Building Bazley's bound for ¹A₁, ³B₂ and ³B₁ in two electrons on charges 3/2, 3/2, 3/2, 3/2 and 1/2 (trigonal bipyramid, R = 1.5 bohr)

Two electrons move in the continuum around fixed point charges: X(1) and X(2) are the poles of a trigonal bipyramid with every edge R, and X(3), X(4) and X(5) go round its equator, where R = 1.5. In atomic units Ĥ = h₁ + h₂ + 1/r₁₂, with h = −∇²/2 − (3/2)/r_X(1) − (3/2)/r_X(2) − (3/2)/r_X(3) − (3/2)/r_X(4) − (1/2)/r_X(5). Energies omit the Coulomb energy among the centres, 4·(3/4)/1.5 + 5·(9/4)/1.5 + (9/4)/2.449 ≈ 10.419. The point group is C2v, with X(1) at (0, 1.22, 0.13), X(3) at (0.75, 0, −0.30) and X(5) at (0, 0, 1.00) and the others placed by symmetry. In each of the sectors ¹A₁ (totally symmetric), ³B₂ (transforming like y) and ³B₁ (transforming like x), the levels are E₀ ≤ E₁ ≤ …, with each multiplet counted once. Which configurations carry the lower bound on E₀?

Bounds are rounded outwards (lower ones down, upper ones up). Gaps and percentages come from the printed numbers.

The states of h below −0.98 are counted by the eigenvalues above 1 of its Birman–Schwinger kernel. Expanding that in 1425 Sturmians, with a bound on the rest, shows that eigenvalue number 30 is at most 0.979, so there are only 29: 12×a₁ + 7×b₂ + 7×b₁ + 3×a₂. Gaussian orbitals |i⟩ approximate those, and 3×b₂ + 3×a₁ + a₂ + 2×b₁ more, marked °, allow for correlation. Bounds on their residuals prove h ≥ Σ eᵢ|i⟩⟨i| − 0.98(1 − P), where P projects on all 38. These are the main ones used below, with their radius about the centre of charge, their mean inverse distance from each kind of centre (which shows where they sit) and their e:

orbital | √⟨r²⟩ | ⟨1/r_X(1)⟩ | ⟨1/r_X(3)⟩ | ⟨1/r_X(5)⟩ | e
1a₁ | 1.03 | 0.83 | 1.13 | 0.81 | −4.996
1b₂ | 1.40 | 1.12 | 0.71 | 0.67 | −3.876
1b₁ | 1.26 | 0.64 | 1.24 | 0.65 | −3.692
2a₁ | 1.46 | 0.81 | 0.84 | 0.81 | −3.246
3a₁ | 1.6 | 0.84 | 0.67 | 0.83 | −2.817
4a₁ | 2.2 | 0.52 | 0.59 | 0.54 | −2.287
1a₂ | 2.0 | 0.59 | 0.59 | 0.51 | −2.156
5a₁ | 2.0 | 0.49 | 0.61 | 0.65 | −2.030
2b₁ | 2.1 | 0.49 | 0.61 | 0.60 | −2.030
3b₂ | 2.8 | 0.50 | 0.43 | 0.42 | −1.818
3b₁ | 2.7 | 0.41 | 0.55 | 0.40 | −1.800
9a₁ | 3.7 | 0.34 | 0.37 | 0.36 | −1.306
13a₁° | 2.7 | 0.54 | 0.75 | 0.65 | −0.700
10b₂° | 3.0 | 0.69 | 0.58 | 0.53 | −0.390

Without repulsion a configuration has its bare energy, the sum of its e. A state with an electron outside P is only known to lie above −4.996 − 0.98 = −5.976, a ceiling on every bound from these orbitals. Bazley's projection restores part of the repulsion: by Cauchy–Schwarz, 1/r₁₂ is at least the operator that is (Q r₁₂ Q)⁻¹ on a set Q of configurations and 0 elsewhere, so that replacement lowers every level. A bound is set either by an eigenvalue of the matrix inside Q or by something left outside. Q starts from the lowest configuration. Each later step adds the lowest one outside if that holds the bound down, and otherwise the one that gains most at that step. The first few give a certificate: with their bare energies D on a diagonal and a rounded matrix M ≥ Q r₁₂ Q, completing squares in D + M⁻¹ − x leaves as many negative ones as there are eigenvalues below x. That is done with the exact M⁻¹ and shown rounded, without terms under 0.0005, and rounding M and x can leave it a little below the table's row for the same configurations. The conclusions use each table's last row, and not these short certificates.

¹A₁ has 15·16/2 (a₁⊗a₁) + 10·11/2 (b₂⊗b₂) + 9·10/2 (b₁⊗b₁) + 4·5/2 (a₂⊗a₂) = 230 configurations. From above, 256 correlated Gaussians give −9.0995, which leaves 0.8925 to recover from bare (1a₁)².

added to Q | its bare energy | bound set by | E₀ ≥ | recovered
(1a₁)² | −4.996 − 4.996 = −9.992 | Q's matrix | −9.241 | 84.1%
1a₁ 4a₁ | −4.996 − 2.287 = −7.283 | Q's matrix | −9.224 | 86.1%
(1b₂)² | −3.876 − 3.876 = −7.752 | Q's matrix | −9.208 | 87.8%
(1b₁)² | −3.692 − 3.692 = −7.384 | Q's matrix | −9.194 | 89.4%
(2a₁)² | −3.246 − 3.246 = −6.492 | Q's matrix | −9.188 | 90.1%
1a₁ 3a₁ | −4.996 − 2.817 = −7.813 | Q's matrix | −9.183 | 90.6%
1a₁ 13a₁° | −4.996 − 0.700 = −5.696 | Q's matrix | −9.179 | 91.1%
all 230 |  | Q's matrix | −9.137 | 95.8%

For the first three, with x = −9.21:

rows of M | rows of M⁻¹, to four decimals | diagonal of D + M⁻¹ − x
1.333  −0.286  −0.255 | 0.7940  0.1031  0.1136 | 0.0120
−0.286  2.190  0.012 | 0.1031  0.4700  0.0116 | 2.3970
−0.255  0.012  1.772 | 0.1136  0.0116  0.5806 | 2.0386

The quadratic form is about 2.397(v₂ + 0.043v₁ + 0.005v₃)² + 2.039(v₃ + 0.055v₁)² + 0.0013v₁². Outside Q nothing is below 1a₁ 2a₁ at −8.242, so E₀ ≥ −9.21, against the table's −9.208.

³B₂ has 15·10 (a₁⊗b₂) + 9·4 (b₁⊗a₂) = 186 configurations. From above, 256 correlated Gaussians give −8.2761, which leaves 0.5959 to recover from bare 1a₁ 1b₂.

added to Q | its bare energy | bound set by | E₀ ≥ | recovered
1a₁ 1b₂ | −4.996 − 3.876 = −8.872 | Q's matrix | −8.338 | 89.6%
1b₂ 3a₁ | −3.876 − 2.817 = −6.693 | Q's matrix | −8.326 | 91.6%
1a₁ 3b₂ | −4.996 − 1.818 = −6.814 | Q's matrix | −8.320 | 92.6%
1b₂ 2a₁ | −3.876 − 3.246 = −7.122 | Q's matrix | −8.316 | 93.3%
1b₂ 4a₁ | −3.876 − 2.287 = −6.163 | Q's matrix | −8.313 | 93.8%
1b₁ 1a₂ | −3.692 − 2.156 = −5.848 | Q's matrix | −8.311 | 94.1%
1a₁ 10b₂° | −4.996 − 0.390 = −5.386 | Q's matrix | −8.309 | 94.5%
all 186 |  | Q's matrix | −8.291 | 97.5%

For the first three, with x = −8.321:

rows of M | rows of M⁻¹, to four decimals | diagonal of D + M⁻¹ − x
1.872  −0.349  −0.260 | 0.5564  0.0835  0.0480 | 0.0054
−0.349  2.253  0.125 | 0.0835  0.4575  −0.0127 | 2.0855
−0.260  0.125  2.795 | 0.0480  −0.0127  0.3628 | 1.8698

The quadratic form is about 2.085(v₂ + 0.040v₁ − 0.006v₃)² + 1.870(v₃ + 0.026v₁)² + 0.0008v₁². Outside Q nothing is below 1b₂ 2a₁ at −7.122, so E₀ ≥ −8.321, against the table's −8.320.

³B₁ has 15·9 (a₁⊗b₁) + 10·4 (b₂⊗a₂) = 175 configurations. From above, 256 correlated Gaussians give −8.0481, which leaves 0.6399 to recover from bare 1a₁ 1b₁.

added to Q | its bare energy | bound set by | E₀ ≥ | recovered
1a₁ 1b₁ | −4.996 − 3.692 = −8.688 | Q's matrix | −8.112 | 90.0%
1b₁ 4a₁ | −3.692 − 2.287 = −5.979 | Q's matrix | −8.099 | 92.0%
1a₁ 3b₁ | −4.996 − 1.800 = −6.796 | Q's matrix | −8.094 | 92.8%
1b₁ 13a₁° | −3.692 − 0.700 = −4.392 | Q's matrix | −8.091 | 93.3%
1b₁ 9a₁ | −3.692 − 1.306 = −4.998 | Q's matrix | −8.086 | 94.1%
1b₂ 1a₂ | −3.876 − 2.156 = −6.032 | Q's matrix | −8.083 | 94.5%
1b₁ 5a₁ | −3.692 − 2.030 = −5.722 | Q's matrix | −8.081 | 94.9%
all 175 |  | Q's matrix | −8.064 | 97.5%

For the first three, with x = −8.095:

rows of M | rows of M⁻¹, to four decimals | diagonal of D + M⁻¹ − x
1.737  −0.344  −0.242 | 0.5980  0.0794  0.0473 | 0.0050
−0.344  2.450  0.235 | 0.0794  0.4222  −0.0300 | 2.5382
−0.242  0.235  2.664 | 0.0473  −0.0300  0.3823 | 1.6813

The quadratic form is about 2.538(v₂ + 0.031v₁ − 0.012v₃)² + 1.681(v₃ + 0.029v₁)² + 0.0012v₁². Outside Q nothing is below 1a₁ 2b₁ at −7.026, so E₀ ≥ −8.095, against the table's −8.094.

Taking out of the full Q every configuration with an orbital of one symmetry lowers the bounds by:

orbitals | ¹A₁ | ³B₂ | ³B₁
a₁ | 0.855 (to bare (1a₁)²) | 0.581 (to bare 1a₁ 1b₂) | 0.624 (to bare 1a₁ 1b₁)
b₁ | 0.024 | 0.005 | 0.624 (to bare 1a₁ 1b₁)
b₂ | 0.024 | 0.581 (to bare 1a₁ 1b₂) | 0.005
a₂ | 0.002 | 0.005 | 0.005

The full bounds took 25 s. In the vector that attains each (uncertified), the slack comes from the projected repulsion and from replacing h by e. Those two parts reach from the unrounded bound up to that vector's own true energy, and so need not add up to the gap to the Gaussians' upper bound. That gap is also given relative to the ionization energy (the ion's ground energy, from a separate trial function, less this level's upper bound: −4.993 + 9.099 = 4.106 for ¹A₁, −4.993 + 8.276 = 3.283 for ³B₂, −4.993 + 8.048 = 3.055 for ³B₁).

sector | leading weights | true − projected repulsion | ⟨h₁ + h₂⟩ − bare | gap
¹A₁ | (1a₁)² 0.982, (1b₂)² 0.0044, (1b₁)² 0.0036 | 0.8468 − 0.8089 = 0.0379 | 0.0066 | 0.0375 (0.91%)
³B₂ | 1a₁ 1b₂ 0.993, 1b₂ 3a₁ 0.0021, 1b₂ 2a₁ 0.0015 | 0.5737 − 0.5668 = 0.0069 | 0.0084 | 0.0149 (0.45%)
³B₁ | 1a₁ 1b₁ 0.994, 1b₁ 4a₁ 0.0016, 1a₁ 3b₁ 0.0014 | 0.6220 − 0.6110 = 0.0110 | 0.0055 | 0.0159 (0.52%)